Spectral gap of a quantum graph with 14 vertices and 20 wires

The wires are AC, BD, DE, EH, GJ, HI, JK of length 1; AB, BH, CF, DG, EJ, FL, IN, JL, KL of length 2; AF, CM, EG, IL of length 4. The Hamiltonian is −d²/dx², with ψ continuous and outgoing slopes that add up to zero at each vertex, so λ₁ = 0. Bound the gap λ₂. How far does it fall when a wire is cut at its midpoint?

Bounds are rounded outwards (lower ones down, upper ones up). Percentages and ratios come from the printed bounds.

Cutting CM or IN disconnects the graph, so rearrangement compares it only with an interval of the same length 41 (Nicaise): λ₂ ≥ π²/1681 ≥ 0.00587.

From above, take ψ linear on each wire, with A = 4, B = −1, C = 6, D = −2, E = −3, F = 3, G = −3, H = −3, I = −3, J = −3, K = −2, L = −1, M = 11, N = −4.

wire | ℓ | ∫ψ′² | ∫ψ | ∫ψ²
AB | 2 | 25/2 | 3 | 26/3
AC | 1 | 4 | 5 | 76/3
AF | 4 | 1/4 | 14 | 148/3
BD | 1 | 1 | −3/2 | 7/3
BH | 2 | 2 | −4 | 26/3
CF | 2 | 9/2 | 9 | 42
CM | 4 | 25/4 | 34 | 892/3
DE | 1 | 1 | −5/2 | 19/3
DG | 2 | 1/2 | −5 | 38/3
EG | 4 | 0 | −12 | 36
EH | 1 | 0 | −3 | 9
EJ | 2 | 0 | −6 | 18
FL | 2 | 8 | 2 | 14/3
GJ | 1 | 0 | −3 | 9
HI | 1 | 0 | −3 | 9
IL | 4 | 1 | −8 | 52/3
IN | 2 | 1/2 | −7 | 74/3
JK | 1 | 1 | −5/2 | 19/3
JL | 2 | 2 | −4 | 26/3
KL | 2 | 1/2 | −3 | 14/3
all | 41 | 45 | 5/2 | 600

With its mean removed, λ₂ ≤ 45/(600 − (5/2)²/41) = 1476/19675 ≤ 0.07502.

On all such functions, ∫ψ′² − 0.069∫ψ² has the diagonal (1.589, 1.885, 1.589, 2.408, 2.566, 1.066, 1.589, 2.408, 1.589, 2.862, 1.431, 1.52, 0.158, 0.454) and the off-diagonals −1.0115 for ℓ = 1, −0.523 for ℓ = 2 and −0.296 for ℓ = 4. Of its pivots 1.59, 1.71, 0.880, 1.77, 1.99, 0.364, 1.23, 1.08, 0.639, −0.042, 25.8, 6.22, 0.047, 0.086, one is negative, so these functions' gap exceeds 0.069. The rest of a general ψ vanishes at the vertices, adds its energy without a cross term, and costs at least π²/16. By Cauchy–Schwarz, 1/λ₂ ≤ 1/0.069 + 16/π², so λ₂ ≥ 0.06205. Dividing the wires into equal elements, the same two arguments give:

length | nodes | lower | upper | width/upper | time
1 | 35 | 0.06712 | 0.06759 | 0.70% | 2 ms
1/2 | 76 | 0.06718 | 0.06730 | 0.18% | 4 ms
1/4 | 158 | 0.067199 | 0.067229 | 0.045% | 10 ms
1/8 | 322 | 0.0672033 | 0.0672106 | 0.011% | 70 ms

On a wire of length ℓ, a solution of energy k² is fixed by its end values, which allows an exact count. The number of levels below k² is Σ⌊kℓ/π⌋ plus the number of negative Gaussian pivots of the vertex matrix with diagonal Σ cot kℓ and off-diagonals −1/sin kℓ.

Here every kℓ is below π, so only the pivots count.

k | pivots, A to N | count
0.25923 | 6.11, 6.61, 3.38, 6.82, 7.65, 1.33, 4.69, 4.07, 2.37, −0.819, 24.1, 21.9, 0.137, 0.00077 | 1
0.25924 | 6.11, 6.61, 3.37, 6.82, 7.65, 1.33, 4.69, 4.07, 2.37, −0.822, 24.0, 21.9, 0.137, −0.00013 | 2

The count alone gives 0.0672001 ≤ λ₂ ≤ 0.0672054, and its lower bound is 11 times the first one. The elements' best lower bound is sharper, so in all 0.0672033 ≤ λ₂ ≤ 0.0672054.

A cut only removes a constraint, so it cannot raise λ₂. The same count is repeated for each wire that lies on a loop.

cut | trial ψ at its vertices | new λ₂ ≥ | new λ₂ ≤ | change of midpoint
AB | 4, −1 | 0.029839 | 0.029840 | −56%
FL | 3, −1 | 0.030866 | 0.030867 | −54%
CF | 6, 3 | 0.054158 | 0.054159 | −19%
AC | 4, 6 | 0.045162 | 0.045163 | −33%
BH | −1, −3 | 0.060967 | 0.060968 | −9.3%
IL | −3, −1 | 0.061724 | 0.061725 | −8.2%
JL | −3, −1 | 0.063988 | 0.063989 | −4.8%
AF | 4, 3 | 0.066835 | 0.066836 | −0.55%
BD | −1, −2 | 0.056511 | 0.056512 | −16%
DE | −2, −3 | 0.065273 | 0.065274 | −2.9%
DG | −2, −3 | 0.066147 | 0.066148 | −1.6%
JK | −3, −2 | 0.066380 | 0.066381 | −1.2%
KL | −2, −1 | 0.064996 | 0.064997 | −3.3%
EG | −3, −3 | 0.067197 | 0.067198 | −0.01%
EH | −3, −3 | 0.067117 | 0.067118 | −0.13%
EJ | −3, −3 | 0.067098 | 0.067099 | −0.16%
GJ | −3, −3 | 0.066151 | 0.066152 | −1.6%
HI | −3, −3 | 0.050768 | 0.050770 | −24%

Among these, the largest fall is 56%, for AB.